A lower bound from overlapping impurity models for [6]helicene in the Hubbard model

The molecule is C₂₆H₁₆, with the SMILES c1ccc2c(c1)ccc1ccc3ccc4ccc5ccccc5c4c3c12. Its 26 carbons, numbered in that order, have one π orbital each, and the 31 bonds are 1–2–3–4–5–6, 7–8–…–26, 1–6, 4–26, 5–7, 9–26, 12–25, 15–24 and 18–23. The Hamiltonian is H = −t Σ hᵢⱼ + U Σ nᵢ↑nᵢ↓, where hᵢⱼ = Σσ (c†ᵢσ cⱼσ + h.c.) hops along a bond. Here t = 1 and U = 4, so energies are in units of t.

We bound E₀, the lowest energy of this finite lattice model with 26 π electrons, by writing H as small impurity models plus free electrons.

Bounds are rounded outwards (lower ones down, upper ones up). Gaps and their percentages come from the printed numbers.

The Hückel levels are ±2.580, ±2.343, ±2.070, ±1.819, ±1.583, ±1.462, ±1.353, ±1.202, ±1.165, ±0.861, ±0.792, ±0.565 and ±0.546, so 26 free electrons close a shell below a gap of 1.092. The best determinant found, which breaks spin symmetry with |n↑ − n↓| up to 0.77, gives −14.260 and a matrix-product state of bond dimension 320 gives E₀ ≤ −17.375. The difference, 3.115, serves as the correlation energy.

Let P be the spin-summed density matrix of free electrons at a temperature τ. For τ = 1, the best of seven tried for single atoms, the chemical potential is 0.00 and the occupations, each rounded from its full value, are 1.86, 1.82, 1.78, 1.72, 1.66, 1.62, 1.59, 1.54, 1.52, 1.41, 1.38, 1.28, 1.27, 0.73, 0.72, 0.62, 0.59, 0.48, 0.46, 0.41, 0.38, 0.34, 0.28, 0.22, 0.18 and 0.14. In P, atom i is tied to just one other orbital, its bath fᵢ ∝ Σ Pᵢⱼcⱼ over j ≠ i. Since 4n↑n↓ = 2(n − 1)² + 2(n − 1), we take from H, for each atom, the two-orbital piece 2(nᵢ − 1)² − vΣσ(c†ᵢσfᵢσ + h.c.), with fᵢ normalized. What remains has no interaction, and the lowest energies of all the parts add up to a lower bound, although the fᵢ overlap. A piece's lowest energy is 1 − √(1 + 4v²). Below, fᵢ is row i of 100P, rounded and without its smallest entries, for the first of the equivalent atoms; v is tuned; and the slack is the piece's mean in the symmetry-averaged trial state less its bound.

atoms | fᵢ ∝ | v | energy ≥ | slack
1, 20 | 41c₂ + 41c₆ − 5c₄ − 2c₇ | 0.62 | −0.5930 | 0.099
2, 21 | 41c₁ + 41c₃ − 5c₅ − 2c₂₆ | 0.62 | −0.5930 | 0.100
3, 22 | 41c₂ + 39c₄ − 5c₆ − 2c₇ − 2c₉ − 2c₂₅ | 0.62 | −0.5930 | 0.110
4, 23 | 39c₃ + 37c₅ + 37c₂₆ − 5c₁ − 5c₈ − 2c₁₀ − 2c₁₂ − 2c₂₄ | 0.71 | −0.7368 | 0.145
5, 18 | 39c₆ + 39c₇ + 37c₄ − 5c₂ − 4c₉ − 2c₂₅ | 0.75 | −0.8028 | 0.146
6, 19 | 41c₁ + 39c₅ − 5c₃ − 2c₈ − 2c₂₆ | 0.6 | −0.5621 | 0.111
7, 17 | 41c₈ + 39c₅ − 5c₂₆ − 2c₁ − 2c₃ − 2c₁₀ | 0.61 | −0.5775 | 0.114
8, 16 | 41c₇ + 39c₉ − 5c₄ − 2c₆ − 2c₁₁ − 2c₂₅ | 0.6 | −0.5621 | 0.112
9, 15 | 39c₈ + 39c₁₀ + 37c₂₆ − 4c₅ − 4c₁₂ − 2c₃ − 2c₂₄ | 0.75 | −0.8028 | 0.154
10, 14 | 41c₁₁ + 39c₉ − 5c₂₅ − 2c₄ − 2c₇ − 2c₁₃ | 0.6 | −0.5621 | 0.112
11, 13 | 41c₁₀ + 39c₁₂ − 5c₂₆ − 2c₈ − 2c₁₄ − 2c₂₄ | 0.61 | −0.5775 | 0.113
12 | 39c₁₁ + 39c₁₃ + 37c₂₅ − 4c₉ − 4c₁₅ − 2c₄ − 2c₂₃ | 0.75 | −0.8028 | 0.154
24, 26 | 37c₁₅ + 37c₂₃ + 37c₂₅ − 5c₁₃ − 5c₁₇ − 2c₄ − 2c₉ − 2c₁₁ − 2c₁₉ − 2c₂₁ | 0.66 | −0.6561 | 0.159
25 | 37c₁₂ + 37c₂₄ + 37c₂₆ − 5c₁₀ − 5c₁₄ − 2c₃ − 2c₅ − 2c₈ − 2c₁₆ − 2c₁₈ − 2c₂₂ | 0.66 | −0.6561 | 0.153

The 26 pieces add up to at least −16.6965. H's one-body matrix less theirs has eigenvalues e = ±0.7473, ±0.5405, ±0.3670, ±0.2455, ±0.1488, ±0.1166, ±0.0800, ±0.0547, ±0.0265, ±0.0128, ±0.0127, ±0.0013 and ±0.0004, and the remainder is Σ e(n − 1) over those orbitals. With 26 electrons Σ e(n − 1) is at least −4.709, so E₀ ≥ −4.709 − 16.6965 = −21.4055. The 26 pieces' slacks add up to 3.257, which is 81% of the 4.0305 between this and the upper bound. The pieces take so much hopping that the gap at the Fermi level shrinks from 1.092 to almost nothing in the remainder.

With P unrounded, τ sets how far the baths reach. A piece can also be a bond with its baths (orthogonalized to it and each other), any one-body terms and tuned shares of U. Each bound is found and verified in about 0.2 s for atoms and 1.4 s for bonds, and gaps are shares of the correlation energy.

τ | neighbours' share of Σ Pᵢⱼ², i ≠ j | E₀ ≥ from 26 atoms | gap | E₀ ≥ from 31 bonds | gap
0.1 | 85% | −24.818 | 239% | −22.075 | 151%
0.2 | 87% | −24.271 | 221% | −21.605 | 136%
0.3 | 90% | −23.460 | 195% | −20.884 | 113%
0.5 | 95% | −22.256 | 157% | −19.780 | 77%
0.7 | 97% | −21.689 | 138% | −19.238 | 60%
1 | 99% | −21.431 | 130% | −18.854 | 47%
2 | 99.9% | −21.508 | 133% | −19.316 | 62%

Without baths, the bounds and gaps are −36.682 (620%) for atoms, −30.677 (427%) for bonds, −24.011 (213%) for triples and −20.379 (96%) for connected sets of four. At best, −18.854 ≤ E₀ ≤ −17.375. At other U, the best of those temperatures give:

U | best determinant | E₀ ≤ | τ | E₀ ≥ from atoms | gap | τ | E₀ ≥ from bonds | gap
0.5 | −33.431 | −33.533 | 0.2 | −33.763 | 225% | 0.2 | −33.623 | 88%
1 | −30.181 | −30.589 | 0.3 | −31.354 | 188% | 0.3 | −30.895 | 75%
2 | −23.681 | −25.324 | 0.5 | −27.412 | 127% | 0.7 | −26.127 | 49%
8 | −7.577 | −9.734 | 2 | −13.960 | 196% | 2 | −11.142 | 65%